Casimir bounds for Ni₁₁ as an 11-site fragment of the triangular lattice

All 11 sites are Ni²⁺ (s = 1). H = Σ J Sᵢ·Sⱼ over 20 bonds (model values, cm⁻¹):
J = 10 on 1–2, 1–5, 2–3, 2–5, 2–6, 3–4, 3–6, 3–7, 4–7, 5–6, 5–8, 5–9, 6–7, 6–9, 6–10, 7–10, 7–11, 8–9, 9–10, 10–11
Bound E₀, the lowest of its 177,147 energies, by splitting H into solvable pieces.

Bounds are rounded outwards (lower ones down, upper ones up). Gaps, the slack and its shares come from the printed numbers.

If H is a sum of pieces, E₀ is at least the sum of their lowest eigenvalues. S(A) sums the spins on the sites A, so S(A)² = Σ s(s+1) + 2Σ Sᵢ·Sⱼ. Two such spins of sizes a and b, coupled to c (written a ⊗ b → c), have S(A)·S(B) = [c(c+1) − a(a+1) − b(b+1)]/2. Images are under the 4 symmetries generated by (1 4)(2 3)(5 7)(8 11)(9 10) and (1 8)(2 9)(3 10)(4 11).

Minimizing each bond, E₀ ≥ −20×10×1×(1 + 1) = −400. That would need S₆·S(2,3,5,7,9,10) = −6×2 = −12, below its minimum −7.

A star is a site with some of its neighbours. A linear program shares the couplings among stars:
  5 S₆·S(2,3,5,7,9,10) ≥ −5×1×(6 + 1) = −35
  5 S₅·S(1,2,6,8,9) ≥ −5×1×(5 + 1) = −30; likewise S₇·S(3,4,6,10,11)
  5 S₂·S(1,3,5,6) ≥ −5×1×(4 + 1) = −25; likewise S₃·S(2,4,6,7), S₉·S(5,6,8,10) and S₁₀·S(6,7,9,11)
  5 S₁·S(2,5) ≥ −5×1×(2 + 1) = −15; likewise S₄·S(3,7), S₈·S(5,9) and S₁₁·S(7,10)
Pairs in several pieces get their full J: 2×5 = 10 on 1–2, 1–5, 2–3, 2–5, 2–6, 5–6 (and pairs equivalent by symmetry). So E₀ ≥ −35 − 2×30 − 4×25 − 4×15 = −255. No weights do better: ⟨Sᵢ·Sⱼ⟩ = −1.75 on 1–2, 3–4, 8–9, 10–11; −1.25 on 1–5, 2–3, 4–7, 5–8, 7–11, 9–10; −1 on 2–5, 2–6, 3–6, 3–7, 5–9, 6–9, 6–10, 7–10; −1.5 on 5–6, 6–7 obeys all such inequalities at this energy. But it makes S(1,2,5)² = 6 + 2×(−1.75 − 1.25 − 1) = −2, below its minimum 0.

Adding triangles:
  5 S(1,2,5)² ≥ 0; likewise S(3,4,7)², S(5,8,9)² and S(7,10,11)²
  5 S(2,3,6)² ≥ 0; likewise S(6,9,10)²
  10 S₆·S(5,7) ≥ −10×1×(2 + 1) = −30
Subtract the squares' s(s+1) terms, 90×2 = 180. So E₀ ≥ −30 − 180 = −210. Bicliques such as S(1,6)·S(2,5) gain nothing.

S(A)², S(B)² and S(A)·S(B) commute, so mixed pieces are solvable too, bonded or not:
  −0.8 S(1,5)·S(3,6,9,10) + 0.125 S(1,5)² + 0.425 S(3,6,9,10)² is least at 2 ⊗ 1 → 3: −0.8×2 + 0.125×6 + 0.425×2 = 0 [4 images]
  −0.85 S₂·S(4,6,7,9,10) + 0.4 S(4,6,7,9,10)² is least at 1 ⊗ 1 → 2: −0.85×1 + 0.4×2 = −0.05 [4 images]
  6.15 S₅·S(1,2,6,8,9) + 1.4 S(1,2,6,8,9)² is least at 1 ⊗ 2 → 1: 6.15×(−3) + 1.4×6 = −10.05 [2 images]
  −1.4 S(1,2)·S(6,8,9) + 1.2 S(1,2)² + 0.15 S(6,8,9)² is least at 1 ⊗ 3 → 4: −1.4×3 + 1.2×2 + 0.15×12 = 0 [4 images]
  3.35 S₂·S(1,3,5,6) + 0.825 S(1,3,5,6)² is least at 1 ⊗ 2 → 1: 3.35×(−3) + 0.825×6 = −5.1 [4 images]
  1.15 S₁·S(2,5) + 0.25 S(2,5)² is least at 1 ⊗ 2 → 1: 1.15×(−3) + 0.25×6 = −1.95 [4 images]
  −3.35 S₁·S₆ ≥ −3.35×1×1 = −3.35; likewise S₄·S₆, S₆·S₈ and S₆·S₁₁
  0.55 S₅·S₆ ≥ −0.55×1×(1 + 1) = −1.1; likewise S₆·S₇
Pairs in several pieces get their full J: 3.35 + 2.8 + 2.4 + 1.15 + 0.3 = 10 on 1–2; 1.65 − 0.8 − 0.85 = 0 on 1–3; 6.15 + 1.65 + 1.15 + 0.8 + 0.25 = 10 on 1–5; 2.8 + 1.65 + 0.8 + 0.3 − 0.8 − 1.4 − 3.35 = 0 on 1–6; 2.8 − 2×1.4 = 0 on 1–8; 2.8 + 0.8 − 0.8 − 2×1.4 = 0 on 1–9; 0.8 − 0.8 = 0 on 1–10; 2×3.35 + 2×0.85 + 2×0.8 = 10 on 2–3; 6.15 + 3.35 + 0.8 + 0.5 − 0.8 = 10 on 2–5; 3.35 + 2.8 + 1.65 + 3×0.85 + 2×0.8 + 0.3 − 0.85 − 1.4 = 10 on 2–6; 1.65 + 0.8 − 2×0.8 − 0.85 = 0 on 2–7; 2.8 + 2×0.85 − 2×0.85 − 2×1.4 = 0 on 2–9; 2×0.85 − 2×0.85 = 0 on 2–10; 6.15 + 2×1.65 + 2×0.8 + 0.55 − 2×0.8 = 10 on 5–6 (and pairs equivalent by symmetry). Subtract the squares' s(s+1) terms, 56.4×2 = 112.8. So E₀ ≥ −4×0.05 − 2×10.05 − 4×5.1 − 4×1.95 − 4×3.35 − 2×1.1 − 112.8 = −176.9.

Any state's mean energy bounds E₀ from above. A collinear state with 2, 5, 7, 9 down frustrates 2–5, 3–4, 3–6, 5–9, 6–10, 10–11 and gives −14×10 + 6×10 = −80. In a coupled state Sᵢ acts as gᵢS(A) (projection theorem), with g = 1 at first. Joining A to B adds the energy K times the product S(A)·S(B), where K = Σ J gᵢgⱼ over the bonds between them:
  Align S(6,8) to 2: g = 1/2.
  S₁₀ with S₁₁, 1 ⊗ 1 → 0: product (0 − 2 − 2)/2 = −2, K = 10, energy −20.
  S₄ with S₇, 1 ⊗ 1 → 1: product (2 − 2 − 2)/2 = −1, K = 10, energy −10; g scales by 1/2 and 1/2.
  S₂ with S(4,7), 1 ⊗ 1 → 2: product (6 − 2 − 2)/2 = 1, K = 0, energy 0; g scales by 1/2 and 1/2.
  S(2,4,7) with S₃, 2 ⊗ 1 → 1: product (2 − 6 − 2)/2 = −3, K = 10×(1/2) + 2×10×(1/4) = 10, energy −30; g scales by (6 − 3)/2 = 3/2 and −1/2.
  S(2,3,4,7) with S₅, 1 ⊗ 1 → 2: product (6 − 2 − 2)/2 = 1, K = 10×(3/4) = 7.5, energy 7.5; g scales by 1/2 and 1/2.
  S₁ with S(2,3,4,5,7), 1 ⊗ 2 → 1: product (2 − 2 − 6)/2 = −3, K = 10×(3/8) + 10×(1/2) = 8.75, energy −26.25; g scales by (2 − 3)/2 = −1/2 and 3/2.
  S(1…5,7) with S(6,8), 1 ⊗ 2 → 1: product (2 − 2 − 6)/2 = −3, K = 10×(1/2)×(9/16) + 10×(−3/8)×(1/2) + 2×10×(1/2)×(3/4) + 10×(9/32)×(1/2) = 315/32, energy −945/32; g scales by (2 − 3)/2 = −1/2 and 3/2.
  S(1…8) with S₉, 1 ⊗ 1 → 0: product (0 − 2 − 2)/2 = −2, K = 10×(−3/8) + 2×10×(3/4) = 11.25, energy −22.5.
So E₀ ≤ −20 − 10 − 30 + 7.5 − 26.25 − 945/32 − 22.5 = −4185/32, with S = 0.

method | certified E₀ | relative gap to −149.44
20 bonds | ≥ −400.00 | 168%
+ 157 stars | ≥ −255.00 | 71%
+ 10 triangles | ≥ −210.00 | 41%
+ 10 bicliques | ≥ −210.00 | 41%
28 pieces as above | ≥ −176.90 | 18%
best mixed pieces found on pairs, ≤ 6 connected sites, stars or bicliques (0.1 s) | ≥ −170.67 | 14%
SDP, ⟨O†O⟩ ≥ 0 for O linear in the spins (18 moments, <0.1 s) | ≥ −209.50 | 40%
SDP, O quadratic (436 moments, 0.2 s) | ≥ −155.00 | 3.7%
collinear | ≤ −80.00 | 46%
coupled | ≤ −130.78 | 12%
matrix-product state (80 multiplets kept, S = 1, 1 s) | ≤ −149.44 | 0

Uncertified ⟨Sᵢ·Sⱼ⟩, averaged over images, in the matrix-product state (coupled state in brackets): −1.215 (−1.344) on 1–2, −1.048 (−0.906) on 1–5, −1.155 (−0.750) on 2–3, 0.111 (0.188) on 2–5, −0.424 (−0.445) on 2–6, −1.166 (−0.773) on 5–6. The last split's slack, −149.44 + 176.9 = 27.46, divides among its pieces by how far their means in that state (from unrounded correlations) exceed their minima:
piece | mean | minimum | share with images
−1.4 S(1,2)·S(6,8,9) + 1.2 S(1,2)² + 0.15 S(6,8,9)² | 1.53 | 0 | 22%
−0.8 S(1,5)·S(3,6,9,10) + 0.125 S(1,5)² + 0.425 S(3,6,9,10)² | 1.47 | 0 | 21%
−0.85 S₂·S(4,6,7,9,10) + 0.4 S(4,6,7,9,10)² | 1.0 | −0.05 | 15%
−3.35 S₁·S₆ | −2.56 | −3.35 | 12%
6.15 S₅·S(1,2,6,8,9) + 1.4 S(1,2,6,8,9)² | −8.56 | −10.05 | 11%
3.35 S₂·S(1,3,5,6) + 0.825 S(1,3,5,6)² | −4.44 | −5.1 | 10%
1.15 S₁·S(2,5) + 0.25 S(2,5)² | −1.55 | −1.95 | 6%
0.55 S₅·S₆ | −0.64 | −1.1 | 3%